Handy–Bessis bounds for the well exp(3x) − exp(2x) − 2 exp(x) − 0.5 exp(−x) + exp(−2x)

A particle on the whole line has H = p² + V, with V = exp(3x) − exp(2x) − 2 exp(x) − 0.5 exp(−x) + exp(−2x) and ħ = 2m = 1. Bound the lowest level, E₀.

Bounds, including derived ones, are rounded outwards (lower ones down, upper ones up). Widths and widening factors come from the printed numbers.

In z = eˣ the potential is z³ − z² − 2z − 0.5z⁻¹ + z⁻², and a prime is d/dx = z d/dz. The lowest state has no node, so μₜ = ∫zᵗψ dx are the moments of a positive measure. For a test function h, (H − E)h = R with
  R = −h″ + (z³ − z² − 2z − 0.5z⁻¹ + z⁻² − E)h.
At E = E₀, ∫Rψ dx = 0. Taking h = zᵗ for any integer t gives
  μₜ₊₃ − μₜ₊₂ − 2μₜ₊₁ − [t² + E]μₜ − 0.5μₜ₋₁ + μₜ₋₂ = 0
With μ₀ = 1, in terms of E, μ₁, μ₋₁, μ₂ and μ₋₂,
  μ₃ = E + 2μ₁ + 0.5μ₋₁ + μ₂ − μ₋₂
  μ₋₃ = 2 + μ₁ + μ₋₁ + Eμ₋₁ − μ₂ + 0.5μ₋₂
  μ₄ = 0.5 + E + 3μ₁ + Eμ₁ − 0.5μ₋₁ + 3μ₂ − μ₋₂
  μ₋₄ = 2 − 0.5μ₁ + 2.5μ₋₁ + 0.5Eμ₋₁ − 0.5μ₂ + 4.25μ₋₂ + Eμ₋₂

Their Hankel matrix must be positive, also when weighted by z. Where that fails, some h has R > 0, which the integral above forbids at E₀. At E = −1,
  h = 100z² − 800z + 2100 − 1000z⁻¹ + 200z⁻² + z⁻³
  h″ = 400z² − 800z − 1000z⁻¹ + 800z⁻² + 9z⁻³
  R = 100z⁵ − 900z⁴ + 2700z³ − 1800z² − 3050z + 4401 − 2251z⁻¹ + 1998z⁻² − 1108z⁻³ + 199.5z⁻⁴ + z⁻⁵
R is positive for z > 0, with minimum 140 at z ≈ 1.32. As h > 0 too, the local energy E + R/h exceeds E, and E₀ > −1 (Barta).
At E = 3,
  h = 3000z³ − 40000z² + 196000z − 379000 + 217000z⁻¹ − 48000z⁻² + 4000z⁻³ + z⁻⁴
  h″ = 27000z³ − 160000z² + 196000z + 217000z⁻¹ − 192000z⁻² + 36000z⁻³ + 16z⁻⁴
  R = 3000z⁶ − 43000z⁵ + 230000z⁴ − 531000z³ + 482500z² − 268000z + 617000 − 390499z⁻¹ − 159501z⁻² + 192998z⁻³ − 50019z⁻⁴ + 3999.5z⁻⁵ + z⁻⁶
R is positive for z > 0, with minimum 1400 at z ≈ 0.532. Here h changes sign at z ≈ 0.389 and 3.19. Kept only where h < 0, so that hR < 0, the test function is a trial state of energy below E, so E₀ < 3.
The table has the best bounds found as more moments are used, each with an exactly checked h. Diagonalization guides the search for E. The interval's width is relative to the first excitation energy, E₁ − E₀ ≈ 5.51.

moments | matrix size | E₀ | width | seconds
z⁻³ to z³ | 4 | ≥ −1.9 | — | 0.02
z⁻⁴ to z⁴ | 5 | ≥ −1.6 | — | 0.02
z⁻⁵ to z⁵ | 6 | ≥ −0.4 | — | 0.03
z⁻⁶ to z⁶ | 7 | [0.1, 2.7] | 0.47 | 0.04
z⁻⁷ to z⁷ | 8 | [0.2, 1.24] | 0.19 | 0.04
z⁻⁸ to z⁸ | 9 | [0.66, 1.24] | 0.11 | 0.05
z⁻¹⁰ to z¹⁰ | 11 | [0.800, 0.854] | 0.0098 | 0.09
z⁻¹² to z¹² | 13 | [0.8051, 0.8087] | 6.5×10⁻⁴ | 0.1
z⁻¹⁴ to z¹⁴ | 15 | [0.8066, 0.80736] | 1.4×10⁻⁴ | 0.2
z⁻¹⁶ to z¹⁶ | 17 | [0.807166, 0.80725] | 1.5×10⁻⁵ | 0.2

With moments from z⁻⁸ to z⁸: leaving out the matrix weighted by z widens the interval to [0.66, 12.3], by a factor of 20.

Let E* be the lowest level for V = exp(3x) − exp(2x) − 2 exp(x) − 0.25 exp(−x) + exp(−2x). With test functions h,
  R = −h″ + (z³ − z² − 2z − 0.25z⁻¹ + z⁻² − E)h
  μₜ₊₃ − μₜ₊₂ − 2μₜ₊₁ − [t² + E]μₜ − 0.25μₜ₋₁ + μₜ₋₂ = 0
  μ₃ = E + 2μ₁ + 0.25μ₋₁ + μ₂ − μ₋₂
  μ₋₃ = 2 + μ₁ + μ₋₁ + Eμ₋₁ − μ₂ + 0.25μ₋₂
  μ₄ = 0.25 + E + 3μ₁ + Eμ₁ − 0.75μ₋₁ + 3μ₂ − μ₋₂
At E = −0.6,
  h = 100z² − 900z + 2340 − 1000z⁻¹ + 200z⁻² + z⁻³
  h″ = 400z² − 900z − 1000z⁻¹ + 800z⁻² + 9z⁻³
  R = 100z⁵ − 1000z⁴ + 3040z³ − 1880z² − 3145z + 3530 − 1486z⁻¹ + 1908z⁻² − 1058.4z⁻³ + 199.75z⁻⁴ + z⁻⁵
R is positive for z > 0, with minimum 32 at z ≈ 1.29. Also h > 0, so E* > −0.6.
At E = 4,
  h = 2000z³ − 26000z² + 125000z − 230000 + 125000z⁻¹ − 26000z⁻² + 2000z⁻³ + z⁻⁴
  h″ = 18000z³ − 104000z² + 125000z + 125000z⁻¹ − 104000z⁻² + 18000z⁻³ + 16z⁻⁴
  R = 2000z⁶ − 28000z⁵ + 147000z⁴ − 329000z³ + 312500z² − 307500z + 640750 − 392499z⁻¹ − 57251z⁻² + 105498z⁻³ − 26520z⁻⁴ + 1999.75z⁻⁵ + z⁻⁶
R is positive for z > 0, with minimum 2100 at z ≈ 0.500. Here h changes sign at z ≈ 0.372 and 2.69, so E* < 4.
Moments from z⁻¹⁶ to z¹⁶ put E* in [1.061391, 1.06149], and E* − E₀ in [0.254141, 0.254324].